Zero-energy scattering off a soft barrier

(a) In three dimensions H = −∇² + V (ħ²/2m = 1), with V = 100 for r < 1 and V = 0 beyond. The regular zero-energy solution with ℓ = 0 has the radial part 1 − a/r outside. Enclose a.
(b) The regular zero-energy solution with ℓ = 1 has the radial part r(1 − a/r³) outside. The rest is as in (a).
(c) The regular zero-energy solution with ℓ = 2 has the radial part r²(1 − a/r⁵) outside. The rest is as in (a).

Bounds are rounded outwards (lower ones down, upper ones up). Gaps and percentages come from the rounded numbers as printed.

(a) Write that part as f. Then f + Kf = 1, where K takes each rⁿ in Vf to (n + 3 − rⁿ⁺²)/((n + 2)(n + 3)). K is positive for the product (f, g) = ∫Vfg r²dr, and a = (1, (1 + K)⁻¹1). The Born terms are mₖ = (1, Kᵏ1).

m₀ = (1, 1) = 100/3. As K ≥ 0, a ≤ 100/3 < 33.334.

K1 = 50 − 50r²/3, so m₁ = (1, K1) = 5000/3 − 1000/3 = 4000/3. Schwinger's a ≥ 2(1, g) − (g, (1 + K)g) with constant g gives a ≥ m₀²/(m₀ + m₁) = (100/3)²/(4100/3) = 100/123 > 0.813.

m₂ = (K1, K1) = 250000/3 − 100000/3 + 250000/63 = 3400000/63. The same step on m₀ − a = (1, K(1 + K)⁻¹1) gives a ≤ m₀ − m₁²/(m₁ + m₂) = 100/3 − (4000/3)²/(3484000/63) = 3100/2613 < 1.187.

So 0.813 ≤ a ≤ 1.187, a gap of 42% of a itself. Numerically (uncertified) a ≈ 0.9000. On the same scale the lower bound misses it by 9.7%, and the upper bounds 33.334 and 1.187 by 3604% and 32%. The partial sums of the Born series Σ(−1)ᵏmₖ are 33.3, −1300 and 52668, and it diverges, since its terms have begun to grow.

(b) Write that part as rf. Then f + Kf = 1, where K takes each rⁿ in Vf to ((n + 5)/3 − rⁿ⁺²)/((n + 2)(n + 5)). K is positive for the product (f, g) = (1/3)∫Vfg r⁴dr, and a = (1, (1 + K)⁻¹1).

m₀ = (1, 1) = 20/3. As K ≥ 0, a ≤ 20/3 < 6.667.

K1 = 50/3 − 10r², so m₁ = (1, K1) = 1000/9 − 1000/21 = 4000/63. Schwinger's a ≥ 2(1, g) − (g, (1 + K)g) with constant g gives a ≥ m₀²/(m₀ + m₁) = (20/3)²/(4420/63) = 140/221 > 0.633.

m₂ = (K1, K1) = 50000/27 − 100000/63 + 10000/27 = 40000/63. The same step on m₀ − a = (1, K(1 + K)⁻¹1) gives a ≤ m₀ − m₁²/(m₁ + m₂) = 20/3 − (4000/63)²/(44000/63) = 620/693 < 0.895.

K²1 = 1750/9 − 500r²/3 + 250r⁴/7, so m₃ = (K1, K²1) = 1750000/81 − 4250000/189 + 4750000/567 − 250000/231 = 40000000/6237. With g spanned by 1 and K1, the matrix of 1 + K is M = [[4420/63, 44000/63], [44000/63, 6280000/891]], and b = (m₀, m₁) gives a ≥ b·M⁻¹b = 140/221 + (−40000/13923)²/(131960000/1378377) = 16620/23093 > 0.719.

So 0.719 ≤ a ≤ 0.895, a gap of 24% of a itself. Numerically (uncertified) a ≈ 0.7300. On the same scale the lower bounds 0.633 and 0.719 miss it by 13% and 1.5%, and the upper bounds 6.667 and 0.895 by 813% and 23%. The partial sums of the Born series Σ(−1)ᵏmₖ are 6.67, −56.8, 578 and −5835, and it diverges, since its terms have begun to grow.

(c) Write that part as r²f. Then f + Kf = 1, where K takes each rⁿ in Vf to ((n + 7)/5 − rⁿ⁺²)/((n + 2)(n + 7)). K is positive for the product (f, g) = (1/5)∫Vfg r⁶dr, and a = (1, (1 + K)⁻¹1).

m₀ = (1, 1) = 20/7. As K ≥ 0, a ≤ 20/7 < 2.8572.

K1 = 10 − 50r²/7, so m₁ = (1, K1) = 200/7 − 1000/63 = 800/63. Schwinger's a ≥ 2(1, g) − (g, (1 + K)g) with constant g gives a ≥ m₀²/(m₀ + m₁) = (20/7)²/(140/9) = 180/343 > 0.5247.

m₂ = (K1, K1) = 2000/7 − 20000/63 + 50000/539 = 296000/4851. The same step on m₀ − a = (1, K(1 + K)⁻¹1) gives a ≤ m₀ − m₁²/(m₁ + m₂) = 20/7 − (800/63)²/(119200/1617) = 18860/28161 < 0.6698.

K²1 = 450/7 − 500r²/7 + 1250r⁴/63, so m₃ = (K1, K²1) = 90000/49 − 1150000/441 + 6250000/4851 − 1250000/5733 = 18880000/63063. With g spanned by 1 and K1, the matrix of 1 + K is M = [[140/9, 119200/1617], [119200/1617, 7576000/21021]], and b = (m₀, m₁) gives a ≥ b·M⁻¹b = 180/343 + (−200000/237699)²/(877400000/79312233) > 0.5887.

So 0.5887 ≤ a ≤ 0.6698, a gap of 14% of a itself. Numerically (uncertified) a ≈ 0.59444. On the same scale the lower bounds 0.5247 and 0.5887 miss it by 12% and 0.97%, and the upper bounds 2.8572 and 0.6698 by 381% and 13%. The partial sums of the Born series Σ(−1)ᵏmₖ are 2.86, −9.84, 51.2 and −248, and it diverges, since its terms have begun to grow.